Weighted Anderson clusters for the spin-(½, 1) Heisenberg dimerized J₁–J₂ chain

Each cell n ∈ ℤ has spins aₙ and bₙ of lengths ½ and 1 (ħ = 1), and

H = Σₙ [aₙ·bₙ + 0.75 bₙ·aₙ₊₁ + 0.5 (aₙ·aₙ₊₁ + bₙ·bₙ₊₁)].

Bound the ground-state energy per cell, e, by sharing each coupling among its copies in a finite cluster, equally and then optimally.

Gaps come from the printed, rounded bounds.

If the translates of K add up to H, then e is at least K's lowest level. All bounds are verified and rounded outwards. On the consecutive sites b₁, a₂, b₂, a₃ (written b₁…a₃), equal shares give

K = a₂·b₂ + (3/8) (b₁·a₂ + b₂·a₃) + (1/2) (a₂·a₃ + b₁·b₂).

For total spin 1, with b₁ + a₂ and b₁ + a₂ + b₂ of lengths (½, ½), (3/2, ½), (½, 3/2) or (3/2, 3/2), the matrix is [[−41/72, 2√2/9, 13√2/72, √10/18], [2√2/9, −53/36, −1/18, 5√5/72], [13√2/72, −1/18, −65/144, √5/9], [√10/18, 5√5/72, √5/9, −109/144]]. The sectors of K begin at −1.5 for total spin 0 (2 multiplets), −1.605 for 1 (4), −0.653 for 2 (3) and 1.5 for 3 (1). So e ≥ −1.605.

The lowest multiplet has ⟨b₁·a₂⟩ = 0.34 and ⟨b₂·a₃⟩ = −0.39. To first order, moving part of a positive coupling to a copy with a higher mean raises the level. Optimizing and rounding gives

K = a₂·b₂ + (2/3) b₁·a₂ + (1/12) b₂·a₃ + 0.5 a₂·a₃ + 0.5 b₁·b₂.

For total spin 0, with b₁ + a₂ of length ½ or 3/2, the matrix is [[−9/8, 0], [0, −3/2]]. The sectors of K begin at −1.5 for total spin 0, −1.498 for 1, −0.853 for 2 and 1.5 for 3. So e ≥ −1.5.

Matrix-product states of bond dimension χ give e ≤ −1.188 (χ = 2), −1.276 (χ = 4), −1.292 (χ = 8) and −1.295 (χ = 16 to 48). For 9 of the 15 clusters tried, picked by their results, the table has the lower bound with equal shares, that level's total spin, and the bound with optimized shares. A gap is the distance to −1.295 as a fraction of |e| ≈ 1.295.

cluster | spins | states | equal shares | total spin | gap | optimized | gap | time
a₁…b₂ | 4 | 36 | −1.5 | 0 | 16% | −1.5 | 16% | 0.01 s
b₁…b₃ | 5 | 108 | −1.396 | 0 | 7.8% | −1.373 | 6.0% | 0.02 s
a₁…b₃ | 6 | 216 | −1.390 | ½ | 7.3% | −1.344 | 3.8% | 0.07 s
a₁…a₄ | 7 | 432 | −1.575 | 0 | 22% | −1.335 | 3.1% | 0.1 s
a₁…b₄ | 8 | 1296 | −1.377 | 0 | 6.3% | −1.322 | 2.1% | 0.2 s
a₁…a₅ | 9 | 2592 | −1.474 | ½ | 14% | −1.321 | 2.0% | 0.4 s
b₁…b₅ | 9 | 3888 | −1.350 | 0 | 4.2% | −1.316 | 1.6% | 0.5 s
a₁…b₅ | 10 | 7776 | −1.336 | ½ | 3.2% | −1.311 | 1.2% | 0.8 s
a₁…a₆ | 11 | 15552 | −1.457 | 0 | 13% | −1.311 | 1.2% | 2 s

So −1.311 ≤ e ≤ −1.295. The lower bound comes from the row a₁…b₅, whose shares are listed below. Optimized, a₁…a₄ already beats the −1.336 of ten spins with equal shares. The cluster a₁…a₅, which cuts b₀·a₁, a₀·a₁, b₀·b₁ on the left and a₅·b₅, a₅·a₆, b₄·b₅ on the right, leaves an optimized gap of 0.026, which is 1.2 times the 0.021 of b₁…b₅, which cuts a₁·b₁, a₁·a₂, b₀·b₁ on the left and b₅·a₆, a₅·a₆, b₅·b₆ on the right. On a₁…a₅ optimizing gains 0.153. With the rest kept equal, reweighting aₙ·bₙ alone recovers 5% of the unrounded gain; bₙ·aₙ₊₁ alone, 72%; aₙ·aₙ₊₁ and bₙ·bₙ₊₁ alone, 32% (separate gains need not add up).

On a₁…b₅, the rounded shares below, listed from left to right, prove e ≥ −1.311. At the optimum, some state of the lowest level gives all copies of a term one mean. The means are uncertified.

term | copies' means at equal shares | new shares | common mean at the optimum | trial state
aₙ·bₙ | −0.98, −0.77, −0.79, −0.85, −0.92 | 0.089, 0.293, 0.393, 0.201, 0.024 | −0.943 | −0.950
bₙ·aₙ₊₁ | 0.29, 0.13, 0.27, 0.27 | 0.193, 0.282, 0.219, 0.056 | 0.281 | 0.276
aₙ·aₙ₊₁ | −0.13, −0.27, −0.22, −0.24 | 0.137, 0.204, 0.142, 0.017 | −0.166 | −0.153
bₙ·bₙ₊₁ | −1.33, −0.89, −1.04, −1.14 | 0.095, 0.173, 0.164, 0.068 | −0.991 | −0.952

Periodic rings have the uncertified energies per cell −1.3207 for 4 cells (below [−1.311, −1.295]), −1.2716 for 5 (above) and −1.3058 for 6 (inside).

With coupling J on aₙ·aₙ₊₁ and bₙ·bₙ₊₁, the cluster b₁…a₃ has these rounded best shares. The upper bounds use χ ≤ 16.

J | equal-share bound | shares of bₙ·aₙ₊₁ | e ≥ | e ≤
0.25 | −1.374 | 0.6875, 0.0625 | −1.1875 | −1.093
0.75 | −2.110 | 0.375, 0.375 | −2.110 | −1.620
1 | −2.778 | 0.375, 0.375 | −2.778 | −2.010
1.5 | −4.140 | 0.375, 0.375 | −4.140 | −2.864